Closed walks for free fermions on two tetrahedra that share an edge

Each site has one fermion mode, and the number of particles is free. Enclose the lowest eigenvalue E₀ of
  (a) H = (−c₁†c₂ − c₁†c₃ − c₁†c₄ − c₂†c₃ − c₂†c₄ − c₃†c₄ − c₃†c₅ − c₃†c₆ − c₄†c₅ − c₄†c₆ − c₅†c₆ + h.c.) + 2c₁†c₁ + 2c₂†c₂ + 2c₃†c₃ + 2c₄†c₄ + 2c₅†c₅ + 2c₆†c₆
  (b) H = (−3c₁†c₂ − c₁†c₃ − c₁†c₄ − c₂†c₃ − c₂†c₄ − 2c₃†c₄ − c₃†c₅ − c₃†c₆ − c₄†c₅ − c₄†c₆ − 3c₅†c₆ + h.c.) + 2c₁†c₁ + 2c₂†c₂ + 2c₅†c₅ + 2c₆†c₆
  (c) H = (−2c₁†c₂ − c₁†c₃ − c₁†c₄ − c₂†c₃ − c₂†c₄ − c₃†c₄ − c₃†c₅ − c₃†c₆ − c₄†c₅ − c₄†c₆ − 2c₅†c₆ + h.c.) + 2c₁†c₁ + 2c₂†c₂ + 2c₃†c₃ + 2c₄†c₄ + 2c₅†c₅ + 2c₆†c₆
  (d) H = (−2c₁†c₂ − c₁†c₃ − c₁†c₄ − c₂†c₃ − c₂†c₄ + c₃†c₄ − c₃†c₅ − c₃†c₆ − c₄†c₅ − c₄†c₆ − 2c₅†c₆ + h.c.)

Bounds, including intermediate ones, are rounded outwards (lower ones down, upper ones up). Percentages come from the rounded numbers as printed.

(a) Let T be the one-particle matrix. Filling its negative levels gives E₀ = (tr T − S)/2, with S = tr |T|. S is bounded through the traces of powers of T, which are sums over closed walks. Here tr T = 12. Applied to each site's unit vector, T, T² and T³ give
  site 1 (and 2, 5, 6, in another order): (2, −1, −1, −1, 0, 0), (7, −2, −2, −2, 2, 2), (20, −7, −11, −11, 6, 6)
  site 3 (and 4): (−1, −1, 2, −1, −1, −1), (−2, −2, 9, 0, −2, −2), (−11, −11, 26, −1, −11, −11)
Their squared norms add up to tr T² = 4·7 + 2·9 = 46, tr T⁴ = 4·69 + 2·97 = 470 and tr T⁶ = 4·763 + 2·1161 = 5374. By Hölder's inequality, √((tr T²)³/tr T⁴) ≤ S ≤ √(n tr T²) for n sites. That is √(46³/470) ≤ S ≤ √(6·46), or 14.3908 ≤ S ≤ 16.6133.

By the rows' sums of absolute values, every level has a size x between 0 and 7. Sum over the levels a polynomial that is nonnegative there, and whose only odd power is x:
  (2x − 5)²(7 − x)(x + 12) = −4x⁴ + 411x² − 1805x + 2100, so S ≤ (−4·470 + 411·46 + 2100·6)/1805 ≤ 16.4133
  (x² − 6x + 8)²(x² + 12x + 44) = x⁶ − 48x⁴ + 1200x² − 3456x + 2816, so S ≤ (5374 − 48·470 + 1200·46 + 2816·6)/3456 ≤ 15.8884
  x(x − 3)²(7 − x)(13x² + 169x + 600) = −13x⁶ + 934x⁴ − 19953x² + 37800x, so S ≥ (13·5374 − 934·470 + 19953·46)/37800 ≥ 14.5164
Finally, E₀ = (12 − S)/2.

Hence −1.9442 ≤ E₀ ≤ −1.2582, a gap of 9.5% of the upper bound's depth below the spectrum's mean (at 6). Numerically (uncertified) E₀ ≈ −1.8284, so the upper bound has 83% of the slack.

(b) Here tr T = 8. Applied to each site's unit vector, T, T² and T³ give
  site 1 (and 2, 5, 6): (2, −3, −1, −1, 0, 0), (15, −10, 3, 3, 2, 2), (54, −71, −15, −15, −8, −8)
  site 3 (and 4): (−1, −1, 0, −2, −1, −1), (3, 3, 8, 4, 3, 3), (−15, −15, −20, −28, −15, −15)
So tr T² = 4·15 + 2·8 = 76, tr T⁴ = 4·351 + 2·116 = 1636 and tr T⁶ = 4·8535 + 2·2084 = 38308. By Hölder's inequality, √(76³/1636) ≤ S ≤ √(6·76), or 16.3805 ≤ S ≤ 21.3542.

Now x ≤ 7:
  (x − 3)²(7 − x)(x + 13) = −x⁴ + 118x² − 600x + 819, so S ≤ (−1636 + 118·76 + 819·6)/600 = 20.41
  (x² − 6x + 6)²(x² + 12x + 42) = x⁶ − 54x⁴ + 1188x² − 2592x + 1512, so S ≤ (38308 − 54·1636 + 1188·76 + 1512·6)/2592 ≤ 19.0294
Finally, E₀ = (8 − S)/2.

Hence −5.5147 ≤ E₀ ≤ −4.1902, a gap of 16% of the upper bound's depth below the spectrum's mean (at 4). Numerically E₀ ≈ −5.3723, so the upper bound has 89% of the slack.

(c) Here tr T = 12. Applied to each site's unit vector, T, T² and T³ give
  site 1 (and 2, 5, 6): (2, −2, −1, −1, 0, 0), (10, −6, −1, −1, 2, 2), (34, −30, −9, −9, 2, 2)
  site 3 (and 4): (−1, −1, 2, −1, −1, −1), (−1, −1, 9, 0, −1, −1), (−9, −9, 22, −5, −9, −9)
So tr T² = 4·10 + 2·9 = 58, tr T⁴ = 4·146 + 2·85 = 754 and tr T⁶ = 4·2226 + 2·833 = 10570. By Hölder's inequality, √(58³/754) ≤ S ≤ √(6·58), or 16.0863 ≤ S ≤ 18.6548.

Now x ≤ 7:
  (x − 3)²(7 − x)(x + 13) = −x⁴ + 118x² − 600x + 819, so S ≤ (−754 + 118·58 + 819·6)/600 = 18.34
  (x² − 6x + 8)²(x² + 12x + 44) = x⁶ − 48x⁴ + 1200x² − 3456x + 2816, so S ≤ (10570 − 48·754 + 1200·58 + 2816·6)/3456 ≤ 17.6141
Finally, E₀ = (12 − S)/2.

Hence −2.8071 ≤ E₀ ≤ −2.0431, a gap of 9.5% of the upper bound's depth below the spectrum's mean (at 6). Numerically E₀ ≈ −2.3723, so the lower bound has 57% of the slack.

(d) Here tr T = 0. Applied to each site's unit vector, T, T² and T³ give
  site 1 (and 2, 5, 6): (0, −2, −1, −1, 0, 0), (6, 2, 1, 1, 2, 2), (−6, −14, −11, −11, −6, −6)
  site 3 (and 4): (−1, −1, 0, 1, −1, −1), (1, 1, 5, 4, 1, 1), (−11, −11, 0, 1, −11, −11)
So tr T² = 4·6 + 2·5 = 34, tr T⁴ = 4·50 + 2·45 = 290 and tr T⁶ = 4·546 + 2·485 = 3154. By Hölder's inequality, √(34³/290) ≤ S ≤ √(6·34), or 11.6417 ≤ S ≤ 14.2829.

Now x ≤ 5:
  (x − 2)²(5 − x)(x + 9) = −x⁴ + 57x² − 196x + 180, so S ≤ (−290 + 57·34 + 180·6)/196 = 682/49 ≤ 13.9184
  (x² − 6x + 8)²(x² + 12x + 44) = x⁶ − 48x⁴ + 1200x² − 3456x + 2816, so S ≤ (3154 − 48·290 + 1200·34 + 2816·6)/3456 ≤ 13.5793
  x(2x − 5)²(5 − x)(8x² + 80x + 225) = −32x⁶ + 1300x⁴ − 18125x² + 28125x, so S ≥ (32·3154 − 1300·290 + 18125·34)/28125 ≥ 12.0952
Finally, E₀ = −S/2.

Hence −6.7897 ≤ E₀ ≤ −6.0476, a gap of 12% of the upper bound's depth below the spectrum's mean (at 0). Numerically E₀ ≈ −6.7016, so the upper bound has 88% of the slack.